A strict-correlation bound on the ground state of four electrons hopping on 10 sites of a Lieb lattice

A finite lattice model has four spin-polarized electrons, at most one per site. The sites are A (2,0), B (2,1), C (2,2), D (3,2), E (0,3), F (2,3), G (0,4), H (1,4), J (2,4), K (0,5):

      A
      B
      C D
  E   F
  G H J
  K

The softened Coulomb pair energy 200/√(r² + 1) is rounded to w = 141, 115, 89, 82, 67, 63, 60, 53, 49, 47, 46, 44, 37 at squared distances r² = 1, 2, 4, 5, 8, 9, 10, 13, 16, 17, 18, 20, 29. A uniform field, adding 42 per unit of the first coordinate, gives the rounded site energies v = A 84, B 84, C 84, D 126, E 0, F 84, G 0, H 42, J 84, K 0. With n_i counting the particles on site i, the Hamiltonian is Ĥ = T + Σ v_i n_i + W, where W is the total repulsion and T hops with amplitude −t = −50 along the bonds AB, BC, CD, CF, EG, FJ, GH, GK, HJ. E₀ is its lowest eigenvalue.

Bounds are rounded outwards (lower ones down, upper ones up). Gaps come from the printed numbers.

The pair energies are
    B   C   D  E   F   G   H   J   K
A 141  89  82 53  63  44  47  49  37
B     141 115 67  89  53  60  63  44
C         141 82 141  67  82  89  53
D             60 115  53  67  82  46
E                 89 141 115  82  89
F                     82 115 141  67
G                        141  89 141
H                            141 115
J                                 82

Upper bounds. Without hopping, the best configuration (list of occupied sites) is AEJK, with repulsion 53 + 49 + 37 + 82 + 89 + 82 = 392 and site energy 168, so E₀ ≤ 560. A trial vector from diagonalizing 210 states gives E₀ ≤ 385.99, with ⟨n⟩ = A 0.64, B 0.33, C 0.25, D 0.06, E 0.70, F 0.33, G 0.37, H 0.13, J 0.31, K 0.89 (rounding makes them total 4.01). Gaps are relative to the 174.01 that hopping gains.

Lower bounds. For any potential u, Ĥ = (T + Σ (v_i + u_i) n_i) + (W − Σ u_i n_i). The first part describes free fermions, and is at least the sum of its lowest filled levels, which are rounded down here. The second is classical, and is at least its minimum over the 210 configurations.
1. Take u = 0. The filled levels sum to −83.16 − 13.89 + 0.00 + 6.66 = −90.39. The classical minimum is 367, at ADEK. So E₀ ≥ 276.61 (gap 63%).
2. Take u = −v, which leaves bare hopping. The filled levels sum to −101.58 − 89.41 − 55.96 − 32.55 = −279.50. The classical minimum is 392 + 168 = 560, at AEJK. So E₀ ≥ 280.50 (gap 61%).
3. Take the mean field of the trial occupations, Σ_{j≠i} w_ij ⟨n_j⟩, rounded and shifted: u = (0, 93, 124, 98, 79, 121, 161, 189, 105, 29). The filled levels sum to 6.02 + 58.21 + 62.84 + 112.59 = 239.66. The classical minimum is 489 − 541 = −52, at BDGH. So E₀ ≥ 187.66 (gap 114%).
4. Maximize over u, which is Kohn–Sham theory with the strictly correlated functional, and round: u = (0, 44, 78, 42, 107, 79, 141, 127, 64, 88). The filled levels sum to 34.93 + 39.79 + 75.59 + 97.22 = 247.53. The classical minimum is 470 − 346 = 124, at ACGH (tied with ACGK, ADGH, AEFK, BEHK, BEJK and BFGK). So E₀ ≥ 371.53 (gap 8.3%).

Before u is rounded, mixtures of the free ground states and of the classical minima share one density, A 0.65, B 0.35, C 0.30, D 0.07, E 0.61, F 0.30, G 0.39, H 0.17, J 0.31, K 0.86 (uncertified; rounding makes them total 4.01). The determinant of the filled levels is itself a trial state, with energy at most 390.6. The gap of 14.46 has two sources: the trial vector lies 2.40 above step 4's sum of levels and 12.06 above its classical minimum. Eight of the vector's likeliest configurations are
configuration | repulsion W | Σu | W − Σu above its minimum | probability
AEFK | 53 + 63 + 37 + 89 + 89 + 67 = 398 | 274 | 0 | 0.120
AEJK | 53 + 49 + 37 + 82 + 89 + 82 = 392 | 259 | 9 | 0.103
ACEK | 89 + 53 + 37 + 82 + 53 + 89 = 403 | 273 | 6 | 0.086
BEJK | 67 + 63 + 44 + 82 + 89 + 82 = 427 | 303 | 0 | 0.070
BEFK | 67 + 89 + 44 + 89 + 89 + 67 = 445 | 318 | 3 | 0.061
AFGK | 63 + 44 + 37 + 82 + 67 + 141 = 434 | 308 | 2 | 0.056
ACGK | 89 + 44 + 37 + 67 + 53 + 141 = 431 | 307 | 0 | 0.048
AGJK | 44 + 49 + 37 + 89 + 141 + 82 = 442 | 293 | 25 | 0.037

Changing the hopping, with u optimized anew and each gap relative to that hopping's gain:
t | E₀ ≥, with u = 0 | E₀ ≥, best u | E₀ ≤ | gap
3 | 408.7 | 557.593 | 557.750 | 7.0%
8 | 407.4 | 546.48 | 547.70 | 9.9%
30 | 364.3 | 461.76 | 471.43 | 11%
50 | 276.6 | 371.53 | 385.99 | 8.3%
80 | 134.3 | 229.17 | 248.09 | 6.1%
300 | −1056.4 | −965.20 | −945.72 | 1.3%